Density-matrix bounds for triplet mercaptocarbene (HCSH) as S–C–H1 bends, (6e, 6o)

The model geometry, chosen for the triplet, is C1, with these bond lengths in Å: C–S 1.69; C–H1 1.10; S–H2 1.36. Angles: H1–C–S 131°, H2–S–C 100°. Dihedral: H1–C–S–H2 −98°. From there the angle S–C–H1 is set to θ = 90°, 105°, 120°, 135°, 150°, 165° and 180°, the two arms turning rigidly. At each point H is the Coulomb Hamiltonian of 6 electrons in the 6 natural orbitals of a triplet CASSCF/def2-SVP solution, with 9 inner orbitals kept full. This finite model is defined by its integrals in double precision, and its lower bounds say nothing about the continuum.

Orbitals at 135° (main atomic weights):
1: σ(C–S); S 3p 41%, C 2s 40%
2: σ(C–H1); C 2p 46%, H1 1s 37%
3: C 2p
4: on C; C 2p 73%, C 2s 16%
5: σ*(C–S, C–H1); C 2s 31%, H1 1s 29%, S 3p 19%
6: σ*(C–S, C–H1); C 2p 43%, H1 1s 24%

E(θ) is H's lowest triplet eigenvalue, in millihartree (mEh) from −436.297 hartree. The correlation energy will mean its depth below Φ, the high-spin determinant of these orbitals with most weight in that state. How do the lower bounds hold up along this path, and what do they prove about its shape?

Energy bounds are rounded outwards (lower ones down, upper ones up). The gaps and percentages that follow come from the printed numbers, and are rounded up where marked ≤.

⟨H⟩ is linear in the one- and two-electron density matrices (the moments), so its minimum under conditions that every state obeys is a lower bound, here certified in interval arithmetic. The minimizing moments are called the optimum. With annihilators a, occupations n = a†a and their total N, ⟨B†B⟩ ≥ 0 for any linear combination B of monomials aa (D), a†a† (Q) or a†a (G). For aaa (T1) or a†aa (T2), the three-electron terms cancel in ⟨B†B + BB†⟩ ≥ 0. With S_z = S = 1, the sum rules are ⟨X(N↑ − 4)⟩ = ⟨X(N↓ − 2)⟩ = ⟨XS₊⟩ = 0 for X = 1 or a†a.

Full CI gives the trial state Ψ, which is numerically exact, so the gaps below are the lower bounds' own slack.
θ | natural occupations | weight of Φ | correlation energy | E ≤
90° | 1.98 1.97 1.00 1.00 0.03 0.02 | 0.97 | 37.7 | 5.599
105° | 1.98 1.98 1.00 1.00 0.02 0.02 | 0.98 | 36.4 | −21.405
120° | 1.98 1.98 1.00 1.00 0.02 0.02 | 0.98 | 36.0 | −34.321
135° | 1.98 1.98 1.00 1.00 0.03 0.02 | 0.97 | 36.9 | −36.467
150° | 1.98 1.98 1.00 1.00 0.03 0.02 | 0.97 | 39.1 | −31.192
165° | 1.98 1.97 1.00 1.00 0.04 0.02 | 0.97 | 42.5 | −23.163
180° | 1.98 1.97 1.00 1.00 0.04 0.02 | 0.96 | 44.7 | −19.164

Lower bounds, with each gap as a share of the correlation energy:
θ | DQ | DQG | DQG+T1 | DQG+T1+T2
90° | −44.8 (134%) | 3.38 (5.9%) | 5.424 (0.46%) | 5.587 (0.032%)
105° | −68.2 (129%) | −23.50 (5.8%) | −21.548 (0.39%) | −21.414 (0.025%)
120° | −79.1 (124%) | −36.293 (5.5%) | −34.450 (0.36%) | −34.329 (0.022%)
135° | −79.8 (117%) | −38.358 (5.1%) | −36.591 (0.34%) | −36.472 (0.014%)
150° | −73.0 (107%) | −32.973 (4.6%) | −31.316 (0.32%) | −31.197 (0.013%)
165° | −63.6 (95%) | −24.836 (3.9%) | −23.281 (0.28%) | −23.166 (0.0071%)
180° | −59.3 (90%) | −20.639 (3.3%) | −19.264 (0.22%) | −19.165 (≤ 0.0023%)
mean seconds | 0.6 | 1 | 1.5 | 9.6

Next is the DQG optimum, uncertified. An eigenvalue is the least value of a condition's mean square over B with coefficients of norm 1 (– if above −10⁻⁵).
θ | DQG gap | largest difference from Ψ's occupations | T1 eigenvalue | T2 eigenvalue | gap closed by T1
90° | 2.219 | 0.0030 | −0.0030 | −0.0054 | 92%
105° | 2.095 | 0.0027 | −0.0031 | −0.0057 | 93%
120° | 1.972 | 0.0024 | −0.0031 | −0.0054 | 93%
135° | 1.891 | 0.0021 | −0.0029 | −0.0052 | 93%
150° | 1.781 | 0.0021 | −0.0027 | −0.0050 | 93%
165° | 1.673 | 0.0022 | −0.0027 | −0.0053 | 93%
180° | 1.475 | 0.0024 | −0.0028 | −0.0057 | 93%

At 90°, where the DQG gap is largest in mEh, Ψ has the leading weights |221100⟩ 0.974, |111111⟩ 0.0062, |201120⟩ 0.0061 (digits are occupations of that point's natural orbitals, in order). The DQG optimum violates T1, for example on orbitals 1, 2 [σ(C–S, C–H1)], 3 [on C] and 6 [σ*(C–S, C–H1)]. Take B₁ = a₂↓a₂↑a₁↓, B₂ = a₆↓a₆↑a₁↓ and B₃ = a₆↑a₃↓a₁↓ (braces are anticommutators).
rounded mean of | Ψ | DQG
{B₁†, B₁} = n₁↓n₂↑n₂↓ + (1−n₁↓)(1−n₂↑)(1−n₂↓) = 1 − n₁↓ − n₂↑ − n₂↓ + n₁↓n₂↑ + n₁↓n₂↓ + n₂↑n₂↓ | 0.9749 | 0.9787
{B₂†, B₂} = n₁↓n₆↑n₆↓ + (1−n₁↓)(1−n₆↑)(1−n₆↓) | 0.0032 | 0.0015
{B₃†, B₃} = n₁↓n₃↓n₆↑ + (1−n₁↓)(1−n₃↓)(1−n₆↑) | 0.0038 | 0.0014
{B₁†, B₂} = [n₁↓ + (1−n₁↓)]a†₂↑a†₂↓a₆↓a₆↑ = a†₂↑a†₂↓a₆↓a₆↑ | −0.0334 | −0.0362
{B₁†, B₃} = [n₁↓ + (1−n₁↓)]a†₂↑a†₂↓a₆↑a₃↓ = a†₂↑a†₂↓a₆↑a₃↓ | 0.0213 | 0.0247
{B₂†, B₃} = −[n₁↓n₆↑ − (1−n₁↓)(1−n₆↑)]a†₆↓a₃↓ = (1 − n₁↓ − n₆↑)a†₆↓a₃↓ | 0.0010 | 0.0012
For B = B₁ + 11B₂ − 9B₃, the last column gives ⟨B†B + BB†⟩ = 0.9787 + 121×0.0015 + 81×0.0014 − 22×0.0362 − 18×0.0247 − 198×0.0012 = −0.2050, against 0.3537 in Ψ. Alone, this 3×3 block gives E ≥ 3.46, closing 3.6% of the gap.

That optimum also violates T2, for example on orbitals 1, 2 [σ(C–S, C–H1)] and 6 [σ*(C–S, C–H1)]. Take B₁ = a†₆↓a₂↓a₁↓ and B₂ = a†₂↑a₆↑a₁↓.
rounded mean of | Ψ | DQG
{B₁†, B₁} = n₁↓n₂↓(1−n₆↓) + (1−n₁↓)(1−n₂↓)n₆↓ = n₆↓ + n₁↓n₂↓ − n₁↓n₆↓ − n₂↓n₆↓ | 0.9759 | 0.9782
{B₂†, B₂} = n₁↓(1−n₂↑)n₆↑ + (1−n₁↓)n₂↑(1−n₆↑) | 0.0033 | 0.0007
{B₁†, B₂} = [n₁↓ + (1−n₁↓)]a†₂↑a†₂↓a₆↓a₆↑ = a†₂↑a†₂↓a₆↓a₆↑ | −0.0334 | −0.0362
In the last column the cross term's size exceeds the Cauchy–Schwarz limit √(0.9782×0.0007) = 0.0262. For B = B₁ + 19B₂, ⟨B†B + BB†⟩ = 0.9782 + 361×0.0007 − 38×0.0362 = −0.1447, against 0.8980 in Ψ. Alone, this 2×2 block gains next to nothing.

At 135°, Ψ has the leading weights |221100⟩ 0.975, |121110⟩ 0.0044, |111111⟩ 0.0036. The DQG optimum violates T1, for example on orbitals 2 [σ(C–H1)], 4 [on C] and 5, 6 [σ*(C–S, C–H1)]. Take B₁ = a₆↓a₄↓a₂↑ and B₂ = a₆↓a₅↓a₂↑.
rounded mean of | Ψ | DQG
{B₁†, B₁} = n₂↑n₄↓n₆↓ + (1−n₂↑)(1−n₄↓)(1−n₆↓) = 1 − n₂↑ − n₄↓ − n₆↓ + n₂↑n₄↓ + n₂↑n₆↓ + n₄↓n₆↓ | 0.0055 | 0.0046
{B₂†, B₂} = n₂↑n₅↓n₆↓ + (1−n₂↑)(1−n₅↓)(1−n₆↓) | 0.0017 | 0.0009
{B₁†, B₂} = [n₂↑n₆↓ − (1−n₂↑)(1−n₆↓)]a†₄↓a₅↓ = −(1 − n₂↑ − n₆↓)a†₄↓a₅↓ | 0.0016 | 0.0026
In the last column the cross term's size exceeds the Cauchy–Schwarz limit √(0.0046×0.0009) = 0.0020. For B = B₁ − 2B₂, ⟨B†B + BB†⟩ = 0.0046 + 4×0.0009 − 4×0.0026 = −0.0022, against 0.0059 in Ψ. Alone, this 2×2 block gives E ≥ −38.354, closing 0.2% of the gap.

That optimum also violates T2, for example on orbitals 1 [σ(C–S)], 2 [σ(C–H1)], 3 [C 2p] and 6 [σ*(C–S, C–H1)]. Take B₁ = a†₆↑a₃↑a₁↓ and B₂ = a†₂↑a₃↓a₃↑.
rounded mean of | Ψ | DQG
{B₁†, B₁} = n₁↓n₃↑(1−n₆↑) + (1−n₁↓)(1−n₃↑)n₆↑ = n₆↑ + n₁↓n₃↑ − n₁↓n₆↑ − n₃↑n₆↑ | 0.98206 | 0.98414
{B₂†, B₂} = (1−n₂↑)n₃↑n₃↓ + n₂↑(1−n₃↑)(1−n₃↓) | 0.00006 | −0.00002
{B₁†, B₂} = [n₃↑ + (1−n₃↑)]a†₁↓a†₂↑a₆↑a₃↓ = a†₁↓a†₂↑a₆↑a₃↓ | −0.00363 | −0.00671
The last column's −0.00002 for B₂ is already impossible, and the cross term makes it worse. For B = B₁ + 84B₂, ⟨B†B + BB†⟩ = 0.98414 − 7056×0.00002 − 168×0.00671 = −0.28426, against 0.79558 in Ψ. Alone, this 2×2 block gains next to nothing.

At 180°, Ψ has the leading weights |221100⟩ 0.963, |211110⟩ 0.017, |111111⟩ 0.0063. The DQG optimum violates T1, for example on orbitals 1, 2 [σ(C–S, C–H1)] and 5 [σ*(C–S, C–H1)]. Take B₁ = a₂↓a₁↓a₁↑ and B₂ = a₅↓a₅↑a₂↓.
rounded mean of | Ψ | DQG
{B₁†, B₁} = n₁↑n₁↓n₂↓ + (1−n₁↑)(1−n₁↓)(1−n₂↓) = 1 − n₁↑ − n₁↓ − n₂↓ + n₁↑n₁↓ + n₁↑n₂↓ + n₁↓n₂↓ | 0.9673 | 0.9727
{B₂†, B₂} = n₂↓n₅↑n₅↓ + (1−n₂↓)(1−n₅↑)(1−n₅↓) | 0.0041 | 0.0030
{B₁†, B₂} = [n₂↓ + (1−n₂↓)]a†₁↑a†₁↓a₅↓a₅↑ = a†₁↑a†₁↓a₅↓a₅↑ | −0.0585 | −0.0659
In the last column the cross term's size exceeds the Cauchy–Schwarz limit √(0.9727×0.0030) = 0.0540. For B = B₁ + 11B₂, ⟨B†B + BB†⟩ = 0.9727 + 121×0.0030 − 22×0.0659 = −0.1141, against 0.1764 in Ψ. Alone, this 2×2 block, the better of two tried, gives E ≥ −20.569, closing 4.7% of the gap.

One point's lower bound and another's upper bound enclose E(180°) − E(135°), which the trial energies put at 17.303.
conditions | at least | at most | width over that
DQG | −20.639 − (−36.467) = 15.828 | −19.164 − (−38.358) = 19.194 | 19%
DQG+T1 | −19.264 − (−36.467) = 17.203 | −19.164 − (−36.591) = 17.427 | 1.3%
DQG+T1+T2 | −19.165 − (−36.467) = 17.302 | −19.164 − (−36.472) = 17.308 | 0.035%
DQG proves that 135° is the lowest of these points in this orbital space, whereas DQ cannot rule out 90°, 105°, 120°, 150°, 165° or 180°.